Weighted clusters for a compass-type model on the J₁–J₂–J₃ triangular lattice, K = (−1, −1, −0.6)

Spins 1/2 with Pauli matrices σ = (X, Y, Z) sit on the infinite J₁–J₂–J₃ triangular lattice. Its 2D cell has three sites (A1 to A3), and A2(−1,0) is A2 shifted by (−1,0) cells. Each cell's 27 bonds form three symmetry classes:
class 1, K₁ = −1: x-bonds A1–A2, A1–A3, A2–A3; y-bonds A1–A2(−1,0), A1–A3(−1,1), A2–A3(0,1); z-bonds A1–A2(−1,1), A1–A3(0,1), A2–A3(1,0) (first neighbours, making a connected net)
class 2, K₂ = −1: x-bonds A1–A1(0,1), A2–A2(1,−1), A3–A3(1,0); y-bonds A1–A1(1,−1), A2–A2(1,0), A3–A3(0,1); z-bonds A1–A1(1,0), A2–A2(0,1), A3–A3(1,−1) (second neighbours, making separate nets)
class 3, K₃ = −0.6: x-bonds A1–A2(0,1), A1–A3(1,0), A2–A3(1,−1); y-bonds A1–A2(0,−1), A1–A3(−1,0), A2–A3(−1,1); z-bonds A1–A2(−2,1), A1–A3(−1,2), A2–A3(1,1) (third neighbours, making separate nets)
H = Σ K σᵞᵢσᵞⱼ counts each bond once. Here γ is the bond's own axis. Bound the ground-state energy per site, e.

Bounds are rounded outwards (lower ones down, upper ones up). Unless stated otherwise, gaps and percentages come from the printed numbers.

Let k₁, k₂, k₃ be the means of ⟨σᵞσᵞ⟩ over each class. Then e = −3k₁ − 3k₂ − 1.8 k₃. A symmetry that permutes the bonds' axes permutes X, Y and Z with them, by a rotation that includes time reversal if the permutation is odd. A site's half of its bonds splits by axis into anticommuting sums, with norms (2.6, 2.6, 2.6) at A1. Their squares add, so e ≥ −√(2.6² + 2.6² + 2.6²) ≥ −4.5034.

Any state bounds e from above. These repeat a unit along the given cell vectors, perhaps with commuting or disjoint gates on top, so that interval arithmetic can evaluate them on the infinite lattice.
optimized unit | repeated by | e ≤
three unentangled spins | (1,0) (0,1) | −2.6 + 10⁻⁶
three spins with 27 commuting gates exp(−iθSᶻSᶻ), one a bond, in local axes | (1,0) (0,1) | −2.8351
one 15-site cluster | (2,−3) (1,1) | −2.7372
one 15-site cluster joined by three 4-site and one 3-site gate | (2,−3) (1,1) | −2.7865

For Anderson's cluster bound, spread one cell's total couplings, −9 for k₁, −9 for k₂ and −5.4 for k₃, over the matching terms in a cluster, to make an operator W. Averaged over its symmetry copies, ⟨W⟩ = 3e in the ground state, so e ≥ λ/3 for its lowest eigenvalue λ. The weights can be tuned, and other terms added with weights that cancel over equivalent places, since neither changes that average. These are six of 50 clusters tried with tuned weights, each the best trade-off of bound and simplicity in its size range, except IV, picked as a weaker contrast:
I, a 5-site simplex: A1, A2, A1(0,−1), A2(−1,0), A2(0,−1)
II, a 6-site simplex with one of its 30 neighbours: A1, A2, A3, A1(0,−1), A2(−1,0), A2(0,−1), A1(−1,0)
III, a 6-site simplex with three of its 30 neighbours: A1, A2, A3, A1(0,−1), A2(−1,0), A2(0,−1), A1(1,−1), A3(−1,0), A1(−1,0)
IV, a 7-site simplex with three of its 30 neighbours: A1, A2, A3, A1(0,−1), A2(−1,0), A2(0,−1), A1(1,−1), A1(0,1), A1(−1,−1), A1(2,−2)
V, a 6-site simplex with five of its 30 neighbours: A1, A2, A3, A1(0,−1), A2(−1,0), A2(0,−1), A1(1,−1), A3(−1,0), A3(−1,1), A3(0,1), A1(−1,0)
VI, a 6-site simplex with six of its 30 neighbours: A1, A2, A3, A1(1,0), A3(0,1), A2(−1,1), A1(0,1), A2(−1,0), A3(1,0), A2(0,1), A1(1,−1), A3(−1,1)

The table has certified lower bounds on e, with the number of free weights in brackets. The gap is from a row's best bound to the best trial state's energy, relative to that energy's magnitude, 2.8351.
cluster | sites | bonds by class | equal weights | tuned weights | added pair terms | added four-site terms | gap | seconds
I | 5 | 4+4+2 | −4.4918 | −4.0883 (7) | −3.6413 (21) | −3.6022 (42) | 27% | 0.2
II | 7 | 10+6+3 | −4.1586 | −3.6732 (16) | −3.3402 (48) | not run | 18% | 0.9
III | 9 | 16+9+6 | −3.7360 | −3.4815 (28) | −3.2078 (90) | not run | 13% | 6
IV | 10 | 12+9+6 | −3.8716 | −3.5655 (6) | −3.2905 (18) | not run | 16% | 2
V | 11 | 21+13+10 | −3.5086 | −3.2907 (41) | −3.0753 (147)* | not run | 8.5% | 49
VI | 12 | 24+15+12 | −3.4460 | −3.2247 (14) | −3.0535 (48) | not run | 7.7% | 18
A * marks a search that stopped early. On VI, tuned weights close 36% of the gap from −3.4460 and added pair terms 28%. The 9 sites of III beat the 10 of IV by 0.0827.

Number the sites of VI from 1 to 12. Each row's terms share its weight evenly.
for | terms | equal weight | mean in a ground state of that W | tuned weight
k₁ | 1–2, 1–5, 2–5 | −1.125 | 0.383 | −1.5
k₁ | 1–3, 2–4, 5–6 | −1.125 | 0.594 | −1.4
k₁ | 1–6, 2–3, 4–5 | −1.125 | 0.405 | −1.2
k₁ | 1–8, 2–9, 5–7 | −1.125 | 0.303 | −0.7
k₁ | 1–12, 2–11, 5–10 | −1.125 | 0.362 | −1.4
k₁ | 3–8, 4–9, 6–7 | −1.125 | 0.193 | −1.6
k₁ | 3–11, 4–10, 6–12 | −1.125 | 0.328 | −1.5
k₁ | 7–10, 8–12, 9–11 | −1.125 | 0.524 | 0.3
k₂ | 1–4, 2–6, 3–5 | −1.8 | 0.352 | −2.4
k₂ | 1–7, 2–8, 5–9 | −1.8 | 0.485 | −0.8
k₂ | 1–11, 2–10, 5–12 | −1.8 | 0.321 | −2.1
k₂ | 3–9, 4–7, 6–8 | −1.8 | 0.638 | −0.7
k₂ | 3–12, 4–11, 6–10 | −1.8 | 0.168 | −3
k₃ | 1–9, 2–7, 5–8 | −1.35 | 0.617 | −0.3
k₃ | 1–10, 2–12, 5–11 | −1.35 | 0.668 | −2
k₃ | 3–4, 3–6, 4–6 | −1.35 | 0.461 | −2.9
k₃ | 7–12, 8–11, 9–10 | −1.35 | 0.718 | −0.2
Equal weights let k₂ be 0.168 on 3–12 but 0.638 on the equivalent 3–9. Tuning gives these two terms the weights −1.0 and −0.23, and both means become 0.425 in a mixture of the tuned W's lowest states. With these rounded weights, interval Cholesky factorization proves W ≥ −9.6755, so e ≥ −3.2252. The table's −3.2247 comes from a separate certificate, with the weights tuned to seven decimals.

That optimum still tells apart operators that the lattice makes equivalent. Added terms equalize the sets (a), (b) and (c) in turn, each the best of up to four tried, using 17 of the 34 further free weights.
set | added terms | mean just before its turn | weight
(a) | X₁X₅, Y₁Y₂, Z₂Z₅ | 0.270 | −0.59
(a) | X₅X₆, Y₁Y₃, Z₂Z₄ | 0.258 | −0.72
(a) | X₁X₆, Y₂Y₃, Z₄Z₅ | 0.329 | 1.74
(a) | X₂X₉, Y₅Y₇, Z₁Z₈ | 0.409 | 0.87
(a) | X₂X₁₁, Y₅Y₁₀, Z₁Z₁₂ | 0.097 | −0.37
(a) | X₃X₈, Y₄Y₉, Z₆Z₇ | −0.293 | −1.63
(a) | X₄X₁₀, Y₆Y₁₂, Z₃Z₁₁ | 0.178 | −0.27
(a) | X₉X₁₁, Y₇Y₁₀, Z₈Z₁₂ | 0.329 | 0.97
(b) | X₂X₅, Y₁Y₅, Z₁Z₂ | 0.184 | −0.34
(b) | X₂X₄, Y₅Y₆, Z₁Z₃ | 0.172 | −0.5
(b) | X₄X₅, Y₁Y₆, Z₂Z₃ | 0.199 | 0.88
(b) | X₁X₈, Y₂Y₉, Z₅Z₇ | 0.229 | 0.73
(b) | X₁X₁₂, Y₂Y₁₁, Z₅Z₁₀ | 0.193 | 0.03
(b) | X₆X₇, Y₃Y₈, Z₄Z₉ | 0.168 | −1.09
(b) | X₃X₁₁, Y₄Y₁₀, Z₆Z₁₂ | 0.163 | −0.19
(b) | X₈X₁₂, Y₉Y₁₁, Z₇Z₁₀ | 0.233 | 0.48
(c) | X₂X₇, Y₅Y₈, Z₁Z₉ | 0.271 | 0.34
(c) | X₂X₁₂, Y₅Y₁₁, Z₁Z₁₀ | 0.274 | 0.38
(c) | X₃X₄, Y₄Y₆, Z₃Z₆ | 0.201 | −0.9
(c) | X₇X₁₂, Y₈Y₁₁, Z₉Z₁₀ | 0.284 | 0.18
The 17 earlier weights are now −2.01, −2, −0.26, −0.43, −0.93, −2.15, −1.45, 0.23, −2.88, −1, −1.36, −1.03, −2.73, −0.54, −0.82, −3.76, −0.28. With this rounding, W ≥ −9.2340, so e ≥ −3.0780, a gain of 0.1472. With unrounded weights, the three steps bring 80.1%, 12.5% and 7.4% of the gain. The table's −3.0535 comes from a separate certificate, with all 48 free weights tuned to seven decimals.

The best lower bound is the table's entry for VI with added pair terms, whose certificate isn't printed. So −3.0535 ≤ e ≤ −2.8351, which is 0.2351 to 0.4535 below the unentangled state's −2.6.
uncertified mean | optimum of cluster VI | best trial state | difference × coefficient in e
k₁ | 0.3663 | 0.3717 | −0.0162
k₂ | 0.4058 | 0.3653 | 0.1215
k₃ | 0.4096 | 0.3468 | 0.1130
The last column adds up to 0.2183, which differs from cluster VI's gap of 0.2184 owing to rounding.

Retuning cluster V, without added terms, at other values of K₂ gives these bounds, beside its uncertified means:
K₂ | e ≥ | k₁ | k₂ | k₃
−1.75 | −4.3033 | 0.37 | 0.47 | 0.41
−1.5 | −3.9572 | 0.38 | 0.46 | 0.43
−1.25 | −3.6188 | 0.39 | 0.45 | 0.44
−0.75 | −2.9763 | 0.41 | 0.41 | 0.47
−0.5 | −2.6809 | 0.41 | 0.38 | 0.48
0 | −2.1856 | 0.42 | 0.27 | 0.51
Used as a trial state at another K₂, the original ground state has energy e + (3k₂)(K₂ + 1), which can't be below that row's bound. Since e ≤ −2.8351, K₂ = 0 gives k₂ ≥ (−2.1856 + 2.8351)/3 ≥ 0.216 and K₂ = −1.75 gives k₂ ≤ (−4.3033 + 2.8351)/(−2.25) ≤ 0.653.